CN¹²⁺ at a bond length of 0.8: a lower bound from the local energy, built term by term

An electron moves around two fixed nuclei on the z axis: A, of charge 7, at z = −0.4, and B, of charge 6, at z = 0.4. Its distances are a from A and b from B. E is the ground-state energy. In atomic units, without the constant Coulomb energy between A and B,
  H = −∇²/2 + V, with V = −7/a − 6/b.
A large variational calculation gives E ≈ −32.1574 (computed), and the continuum starts at 0. The task is to prove a lower bound without a basis set.

Use the prolate spheroidal coordinates λ = 5(a + b)/4 and μ = 5(a − b)/4, and let p = λ² − μ², so that λ ≥ 1, −1 ≤ μ ≤ 1 and V = 5μ/(2p) − 65λ/(2p). The lowest state is unique and has no nodes, so it is a function of λ and μ. With Δ = ∇²,
  |∇λ|² = 25(λ² − 1)/(4p), |∇μ|² = 25(1 − μ²)/(4p), ∇λ·∇μ = 0, Δλ = 25λ/(2p), Δμ = −25μ/(2p).

The local energy of φ = exp(−S) is
  W = Hφ/φ = V + ΔS/2 − |∇S|²/2.
For any state ψ of this form, integration by parts gives ⟨ψ|H − W|ψ⟩ = ∫|∇ψ − ψ∇φ/φ|²/2 ≥ 0, so E ≥ inf W (Barta's inequality). Here S must be finite inside the region. It may have cusps, but no kink across a surface, which would add a delta function to W. W is concave in the coefficients of S, so optimizing them is a convex problem with one constraint for each configuration, and only a few constraints are active. Adding a multiple of f to S changes W at the rate Δf/2 − ∇S·∇f. It can raise the best bound by at most its coefficient times the sum of these rates, weighted by the active constraints' Lagrange multipliers. Limits are for ε → 0⁺. Where W diverges, the constraint is that its leading coefficient is not negative, and the rates are those of that coefficient. The rates use the printed coefficients. Multipliers and optimized values are only computed. The multipliers add up to 1, apart from those where W diverges, and negligible ones are left out. “Proved” means that W ≥ the bound, with its denominators cleared, was verified rigorously for all configurations by Bernstein subdivision. Proved bounds are rounded down, and the gaps and their percentages come from the bounds and E as printed.

Start with S = αλ + βμ, for which
  W = −25α²(λ² − 1)/(8p) − 25β²(1 − μ²)/(8p) + 5(5α − 26)λ/(4p) + 5(2 − 5β)μ/(4p).
With β = 0.4 and α = 5.2, E ≥ −85 is proved, which leaves a gap of 53 to the computed E.
At the optimum, the active constraints are:
  (1) λ = 1.5, μ = 1 (on the axis, 0.20 from B): W = −25α²/8 + 15α/2 − 5β − 37, multiplier 1
  (2) λ = 1, μ = ε − 1 (at A): εW → 25α/8 + 25β/8 − 35/2, multiplier 4.8
  (3) λ = 1 + ε, μ = 1 (at B): εW → 25α/8 − 25β/8 − 15, multiplier 3.2
Constraint (1) lies on μ = 1, where
  W = −25α²/8 + 5(2 − 5β)/(4(λ² − 1)) + 5(5α − 26)λ/(4(λ² − 1)).

Each new term comes from a scan of simple ones, with constants sized from the variational wave function. Every candidate in turn is added, with all the coefficients roughly optimized, and one is picked by how much of the gap it closes, with a penalty for a long Δf. The other candidates shown are sampled afterwards, favouring those that gain, but leaving out any that beat it or nearly tie. Pairs of the candidates shown are tried too, though some may be skipped. A pair is kept only if it looks clearly better than those tried that include the term picked and have no tiny coefficient. The search also tries dropping a term that it added earlier, or changing any constant in it. These tries are reported only when they are adopted.

Round 1. About 50 candidates are tried for a term γf, including these:
  f = μ²/(3 + λ), Δf = (50(1 − 3μ²)/(3 + λ) − 50λμ²/(3 + λ)² + 50μ²(λ² − 1)/(3 + λ)³)/(4p).
  f = ln(3 − μ), Δf = (50μ/(3 − μ) − 25(1 − μ²)/(3 − μ)²)/(4p).
  f = λμ, Δf = 0.
  f = ln(2 + μ), Δf = (25(μ² − 1)/(2 + μ)² − 50μ/(2 + μ))/(4p).
  f = ln(5 + λ − μ), Δf = (50(λ + μ)/(5 + λ − μ) + 25(μ² − λ²)/(5 + λ − μ)²)/(4p).
  f = 1/λ, Δf = −25/(2λ³p).
With all the coefficients optimized again:
  f | rates at (1), (2), (3) | weighted sum | best γ | bound
  μ²/(3 + λ) | −0.92, −1.8, −1.8 | −15 | −5.0 | −35
  ln(3 − μ) | 2.5, −0.78, 1.6 | 3.9 | 20 | −34
  λμ | −33, 0, 0 | −33 | no gain (meaning under about 1% of what is left to gain)
  ln(2 + μ) | −1.7, 3.1, −1.0 | 10 | 7.2 | −40
  ln(5 + λ − μ) | −3.74, 0, 1.25 | 0.26 | no gain
  1/λ | 13, −3.1, −3.1 | −12 | no gain
Keep ln(3 − μ), so that S = αλ + βμ + γ ln(3 − μ).
With γ = 20.4, β = 7.88 and α = 3, E ≥ −33.84 is proved, which leaves a gap of 1.7.
At the optimum, the active constraints are:
  (1) λ = 1.18, μ = −0.84 (0.14 from A): multiplier 0.84
  (2) λ = 1.187, μ = 0.85 (0.13 from B): multiplier 0.16

Round 2. About 45 candidates are tried for a term δf, including these:
  f = ln(0.5 + μ²), Δf = (50(1 − 3μ²)/(0.5 + μ²) + 100(μ⁴ − μ²)/(0.5 + μ²)²)/(4p).
  f = μ⁴, Δf = 25(3μ² − 5μ⁴)/p.
  f = 1/λ², Δf = 25(1/λ² − 3/λ⁴)/(2p).
  f = μ²/(0.5 + λ), Δf = (50(1 − 3μ²)/(0.5 + λ) − 50λμ²/(0.5 + λ)² + 50μ²(λ² − 1)/(0.5 + λ)³)/(4p).
  f = λ/(1 + λ), Δf = 25/(2(1 + λ)²(λ² − μ²)).
  f = ln(2 − μ²), Δf = (50(3μ² − 1)/(2 − μ²) + 100(μ⁴ − μ²)/(2 − μ²)²)/(4p).
With all the coefficients optimized again:
  f | rates at (1), (2) | weighted sum | best δ | bound
  ln(0.5 + μ²) | −1.4, −5.5 | −2.1 | −0.67 | −32.71
  μ⁴ | 9.5, 1.9 | 8.3 | 0.12 | −33.02
  1/λ² | 5.5, 6.1 | 5.6 | 0.034 | −33.64
  μ²/(0.5 + λ) | 1.4, −1.6 | 0.92 | 0.26 | −33.62
  λ/(1 + λ) | −0.34, −0.43 | −0.35 | −0.67 | −33.59
  ln(2 − μ²) | −3.3, 0.68 | −2.7 | −0.21 | −33.31
Keep ln(0.5 + μ²), so that S = αλ + βμ + γ ln(3 − μ) + δ ln(0.5 + μ²).
With δ = −0.67, γ = 11.4, β = 4.667 and α = 2.92, E ≥ −32.71 is proved, which leaves a gap of 0.55.
At the optimum, the active constraints are:
  (1) λ = 1.186, μ = −0.63 (0.22 from A): multiplier 0.6
  (2) λ = 1.185, μ = −0.95 (0.094 from A): multiplier 0.39
  (3) λ = 1.2, μ = 0.98 (0.088 from B): multiplier 0.01

Round 3. About 45 candidates are tried for a term ηf, including these:
  f = ln(λ² + μ²), Δf = 25(2 + λ² + μ²)/(2(λ² + μ²)²).
  f = μ²/(0.2 + μ²), Δf = (50(1 − 3μ²)/(0.2 + μ²) + 50(7μ⁴ − 5μ²)/(0.2 + μ²)² + 200(μ⁴ − μ⁶)/(0.2 + μ²)³)/(4p).
  f = μ²/(0.5 + λ).
  f = μ⁴.
  f = ln(λ), Δf = 25(1/λ² + 1)/(4p).
  f = ln(0.2 + μ²), Δf = (50(1 − 3μ²)/(0.2 + μ²) + 100(μ⁴ − μ²)/(0.2 + μ²)²)/(4p).
With all the coefficients optimized again:
  f | rates at (1), (2), (3) | weighted sum | best η | bound
  ln(λ² + μ²) | 4.1, −7.4, −11 | −0.54 | −0.031 | −32.70
  μ²/(0.2 + μ²) | 0.28, −3.1, −3.6 | −1.1 | −0.068 | −32.64
  μ²/(0.5 + λ) | 6.4, −8.0, −12 | 0.6 | 0.064 | −32.68
  μ⁴ | 14.2, −22.8, −41.5 | −0.79 | no gain
  ln(λ) | −0.90, −1.7, −2.9 | −1.2 | −0.19 | −32.49
  ln(0.2 + μ²) | 9.15, −15.5, −20.2 | −0.76 | −0.10 | −32.66
Keep ln(λ), so that S = αλ + βμ + γ ln(3 − μ) + δ ln(0.5 + μ²) + η ln(λ).
With η = −0.19, δ = −0.67, γ = 11.3, β = 4.63 and α = 3.092, E ≥ −32.5 is proved, which leaves a gap of 0.34.
At the optimum, the active constraints are:
  (1) λ = 1.32, μ = −0.62 (0.28 from A): multiplier 0.75
  (2) λ = 1.33, μ = −0.957 (0.15 from A): multiplier 0.14
  (3) λ = 1, μ = −0.94 (between A and B, 0.024 from A): multiplier 0.07
  (4) λ = 1.33, μ = 0.976 (0.14 from B): multiplier 0.02
  (5) λ = 1, μ = −0.6 (between A and B, 0.16 from A): multiplier 0.02
Constraint (3) lies on λ = 1, where
  W = 5(5α + 5η − 26)/(4(1 − μ²)) + 5(2 − 5β)μ/(4(1 − μ²)) − 25δμ²/(2(1 − μ²)(0.5 + μ²)) + 25γμ/(4(1 − μ²)(3 − μ)) + 25δ/(4(0.5 + μ²)) − 25δμ²/(2(0.5 + μ²)²) − 25γ/(8(3 − μ)²) − 25(β + 2δμ/(0.5 + μ²) − γ/(3 − μ))²/8.

Round 4. About 40 candidates are tried for a term ζf, including these:
  f = μ⁵, Δf = 125(2μ³ − 3μ⁵)/(2p).
  f = ln(1.5 − μ), Δf = (50μ/(1.5 − μ) − 25(1 − μ²)/(1.5 − μ)²)/(4p).
  f = μ⁶, Δf = 75(5μ⁴ − 7μ⁶)/(2p).
  f = μ²/(0.2 + μ²).
  f = 1/(1.1 + μ), Δf = (50μ/(1.1 + μ)² + 50(1 − μ²)/(1.1 + μ)³)/(4p).
Two more from the sample are left out, because their weighted sums of rates are unreliable.
With all the coefficients optimized again:
  f | rates at (1), (2), (3), (4), (5) | weighted sum | best ζ | bound
  μ⁵ | −9.77, 17.1, 79.9, −27.5, −19.5 | −0.28 | no gain
  ln(1.5 − μ) | 1.6, −2.2, −14, 12, 3.7 | 0.23 | 0.85 | −32.45
  μ⁶ | 8.5, −18, −76, −31, 16 | −1.8 | no gain
  μ²/(0.2 + μ²) | 0.26, −1.9, −13, −2.1, 0.86 | −1.0 | −0.066 | −32.42
  1/(1.1 + μ) | 43, −51, 210, 1.6, 87 | 42 | no gain
Keep μ²/(0.2 + μ²), so that S = αλ + βμ + γ ln(3 − μ) + δ ln(0.5 + μ²) + η ln(λ) + ζμ²/(0.2 + μ²).
With ζ = −0.066, η = −0.19, δ = −0.63, γ = 11.61, β = 4.75 and α = 3.088, E ≥ −32.43 is proved, which leaves a gap of 0.27.
At the optimum, the active constraints are:
  (1) λ = 1.322, μ = −0.88 (0.18 from A): multiplier 0.6
  (2) λ = 1.325, μ = −0.43 (0.36 from A): multiplier 0.16
  (3) λ = 1, μ = −0.88 (between A and B, 0.048 from A): multiplier 0.12
  (4) λ = 1, μ = −0.3 (between A and B, 0.28 from A): multiplier 0.1
  (5) λ = 1.32, μ = 0.973 (0.14 from B): multiplier 0.02

Round 5. Try other constants in the term ln(3 − μ), written as ln(1 + k − μ):
  k = 0.3: −33.529
  k = 1: −32.375
Keep k = 1, so that S = αλ + βμ + γ ln(2 − μ) + δ ln(0.5 + μ²) + η ln(λ) + ζμ²/(0.2 + μ²).
With ζ = −0.067, η = −0.19, δ = −0.523, γ = 5.85, β = 3.94 and α = 3.085, E ≥ −32.39 is proved, which leaves a gap of 0.23.

So far, S = 3.085λ + 3.94μ + 5.85 ln(2 − μ) − 0.523 ln(0.5 + μ²) − 0.19 ln(λ) − 0.067μ²/(0.2 + μ²)
gives E ≥ −32.39. The gap is 0.44% of the first one, and 0.72% of the binding energy. Optimized, all the terms give −32.38, and leaving out one that was added earlier would give:
  without ln(2 − μ): −34.8
  without ln(0.5 + μ²): −34.4
  without ln(λ): −32.59

The search went further. Those steps are left out, as each gained little or was not proved, but they did lead to a better bound. The best one proved is E ≥ −32.362, which leaves a gap of 0.20, and comes from
  S = 3.136λ + 3.93μ + 5.85 ln(2 − μ) − 0.53 ln(0.5 + μ²) − 0.28 ln(λ) − 0.066μ²/(0.2 + μ²) − 0.02/λ².